Weighted clusters for the spin-1 Heisenberg model on the J₁–J₂ face-centred cubic lattice, J = (1, 0.8)

Spins 1 sit on the infinite J₁–J₂ face-centred cubic lattice. Its 3D cell has one site (A), and A(1,0,0) is A shifted by (1,0,0) cells. Each cell's nine bonds form two symmetry classes:
class 1, J₁ = 1: A–A(1,0,0), A–A(0,1,0), A–A(0,0,1), A–A(1,−1,0), A–A(1,0,1), A–A(0,1,1) (first neighbours, making a connected net)
class 2, J₂ = 0.8: A–A(1,1,1), A–A(1,−1,1), A–A(1,−1,−1) (second neighbours, making separate nets)
H = Σ J Sᵢ·Sⱼ counts each bond once, with ħ = 1. Bound the ground-state energy per site, e.

Bounds are rounded outwards (lower ones down, upper ones up), and a tiny safety margin can shift even round values. Unless stated otherwise, gaps and percentages come from the printed numbers.

Let c₁, c₂ be the means of ⟨S·S⟩ over each class. Then e = 6c₁ + 2.4 c₂. Adding angular momenta shows 6c₂ ≥ −7 on a six-arm star (A, A(1,1,1), A(1,−1,1), A(1,−1,−1), A(−1,1,1), A(−1,1,−1), A(−1,−1,−1)) and 12c₁ + 3c₂ ≥ −6 on a 6-site simplex (A, A(1,0,0), A(0,0,−1), A(1,−1,0), A(0,−1,−1), A(1,−1,−1)). Multiplying by 0.15 and 0.5 and summing gives e ≥ −4.0500.

Any state bounds e from above. These repeat a unit along the given cell vectors, perhaps with commuting or disjoint gates on top, so that interval arithmetic can evaluate them on the infinite lattice.
optimized unit | repeated by | e ≤
two unentangled spins | (1,0,0) (0,1,2) (0,1,0) | −2.4 + 10⁻⁶
two spins with 18 commuting gates exp(−iθSᶻSᶻ), one a bond, in local axes | (1,0,0) (0,1,2) (0,1,0) | −2.7190
one 10-site cluster | (2,−1,1) (1,−1,−2) (0,2,0) | −2.5200
one 10-site cluster joined by three 3-site gates | (2,−1,1) (1,−1,−2) (0,2,0) | −2.5897

For Anderson's cluster bound, spread one cell's total couplings, 6 for c₁ and 2.4 for c₂, over the matching terms in a cluster, to make an operator W. Averaged over its symmetry copies, ⟨W⟩ = e in the ground state, so e ≥ λ for its lowest eigenvalue λ. The weights can be tuned, and other terms added with weights that cancel over equivalent places, since neither changes that average. These are six of 44 clusters tried with tuned weights, each the best trade-off of bound and simplicity in its size range, except V, picked as a weaker contrast:
I, a tetrahedron: A, A(1,0,0), A(0,0,−1), A(0,−1,−1)
II, a 5-site simplex: A, A(1,0,0), A(0,0,−1), A(1,−1,0), A(0,−1,−1)
III, a 6-site simplex with one of its 38 neighbours: A, A(1,0,0), A(0,0,−1), A(1,−1,0), A(0,−1,−1), A(1,−1,−1), A(−1,−2,−2)
IV, a triangle with five of its 34 neighbours: A, A(1,0,0), A(0,−1,−1), A(1,−1,−1), A(0,0,−1), A(1,−1,0), A(1,−1,1), A(−1,1,−1)
V, a class-2 square with four of its 49 neighbours: A, A(1,1,1), A(2,0,0), A(1,−1,−1), A(0,1,1), A(0,−1,−1), A(2,1,1), A(2,−1,−1)
VI, a 5-site simplex with five of its 38 neighbours: A, A(1,0,0), A(0,0,−1), A(1,−1,0), A(0,−1,−1), A(1,−1,−1), A(1,1,1), A(1,−1,1), A(−1,1,−1), A(−1,−1,−1)

The table has certified lower bounds on e, with the number of free weights in brackets. The gap is from a row's best bound to the best trial state's energy, relative to that energy's magnitude, 2.7190.
cluster | sites | bonds by class | equal weights | tuned weights | added pair terms | added four-site terms | gap | seconds
I | 4 | 5+1 | −7.2001 | −5.9201 (1) | −5.8213 (2) | none free | 114% | <0.1
II | 5 | 8+2 | −5.1001 | −4.8001 (1) | −4.8001 (2) | none free | 77% | 0.2
III | 7 | 12+4 | −4.2001 | −3.9255 (4) | −3.9180 (8) | −3.9077 (14) | 44% | 0.4
IV | 8 | 14+5 | −4.5457 | −3.7172 (8) | −3.7077 (16) | −3.6969 (30) | 36% | 1
V | 8 | 8+4 | −7.0427 | none free | −6.7976 (2) | none free | 150% | 0.3
VI | 10 | 16+7 | −4.7539 | −3.5806 (5) | −3.5311 (12) | not run | 30% | 12
On VI, tuned weights close 58% of the gap from −4.7539 and added pair terms 2.4%. The 7 sites of III beat the 8 of V by 2.8899.

Number the sites of VI from 1 to 10. Each row's terms share its weight evenly.
for | terms | equal weight | mean in a ground state of that W | tuned weight
c₁ | 1–2, 1–3, 1–4, 1–5 | 1.5 | 0.172 | 2.624
c₁ | 2–3, 2–4, 3–5, 4–5 | 1.5 | −0.924 | 1.346
c₁ | 2–6, 3–6, 4–6, 5–6 | 1.5 | −0.297 | 1.757
c₁ | 2–7, 3–9, 4–8, 5–10 | 1.5 | −1.286 | 0.273
c₂ | 1–6 | 12/35 | −1.184 | 0.765
c₂ | 1–7, 1–8, 1–9, 1–10 | 48/35 | −0.876 | 0.962
c₂ | 2–5, 3–4 | 24/35 | 0.520 | 0.673
Equal weights let c₁ be −1.286 on 2–7 but 0.172 on the equivalent 1–2. Tuning gives these two terms the weights 0.068 and 0.66, and both means become −0.203 in a mixture of the tuned W's lowest states. For total Sᶻ = 3, 4, 5, 6, 7, W's lowest levels are −3.5811, −3.5811, −3.5811, −3.2761, −2.3283, and no other sector goes below the least of them. With these rounded weights, interval Cholesky factorization proves W ≥ −3.5811, so e ≥ −3.5811. The table's −3.5806 comes from a separate certificate, with the weights tuned to seven decimals.

That optimum still tells apart operators that the lattice makes equivalent. Added terms equalize the sets (a) and (b) in turn, each the best of up to four tried, using three of the seven further free weights.
set | added terms | mean just before its turn | weight
(a) | S·S on 6–7, 6–8, 6–9, 6–10 | 0.617 | −0.249
(a) | S·S on 7–8, 7–9, 8–10, 9–10 | 0.919 | 0.249
(b) | (S·S)² on 1–6 | 2.261 | 0.033
(b) | (S·S)² on 1–7, 1–8, 1–9, 1–10 | 1.964 | −0.034
(b) | (S·S)² on 2–5, 3–4 | 2.912 | 0.001
The seven earlier weights are now 2.658, 1.4, 1.803, 0.139, 0.743, 0.951, 0.706. With this rounding, W ≥ −3.5323, so e ≥ −3.5323, a gain of 0.0488. With unrounded weights, the two steps bring 88% and 12% of the gain. The table's −3.5311 comes from a separate certificate, with all twelve free weights tuned to seven decimals.

The best lower bound is the table's entry for VI with added pair terms, whose certificate isn't printed. So −3.5311 ≤ e ≤ −2.7190, which is 0.3190 to 1.1311 below the unentangled state's −2.4.
uncertified mean | optimum of cluster VI | best trial state | difference × coefficient in e
c₁ | −0.2066 | −0.0374 | 1.0152
c₂ | −0.9547 | −1.0395 | −0.2035
The last column adds up to 0.8117, which differs from cluster VI's gap of 0.8121 owing to rounding.

Retuning cluster IV, without added terms, at other values of J₂ gives these bounds, beside its uncertified means:
J₂ | e ≥ | c₁ | c₂
0.2 | −3.5670 | −0.68 | 0.88
0.4 | −3.0848 | −0.64 | 0.65
0.6 | −3.1029 | −0.28 | −0.79
1 | −4.4224 | −0.14 | −1.20
1.2 | −5.1611 | −0.11 | −1.25
1.6 | −6.6788 | −0.09 | −1.28
Used as a trial state at another J₂, the original ground state has energy e + (3c₂)(J₂ − 0.8), which can't be below that row's bound. Since e ≤ −2.7190, J₂ = 1.6 gives c₂ ≥ (−6.6788 + 2.7190)/2.4 ≥ −1.650 and J₂ = 0.4 gives c₂ ≤ (−3.0848 + 2.7190)/(−1.2) ≤ 0.305.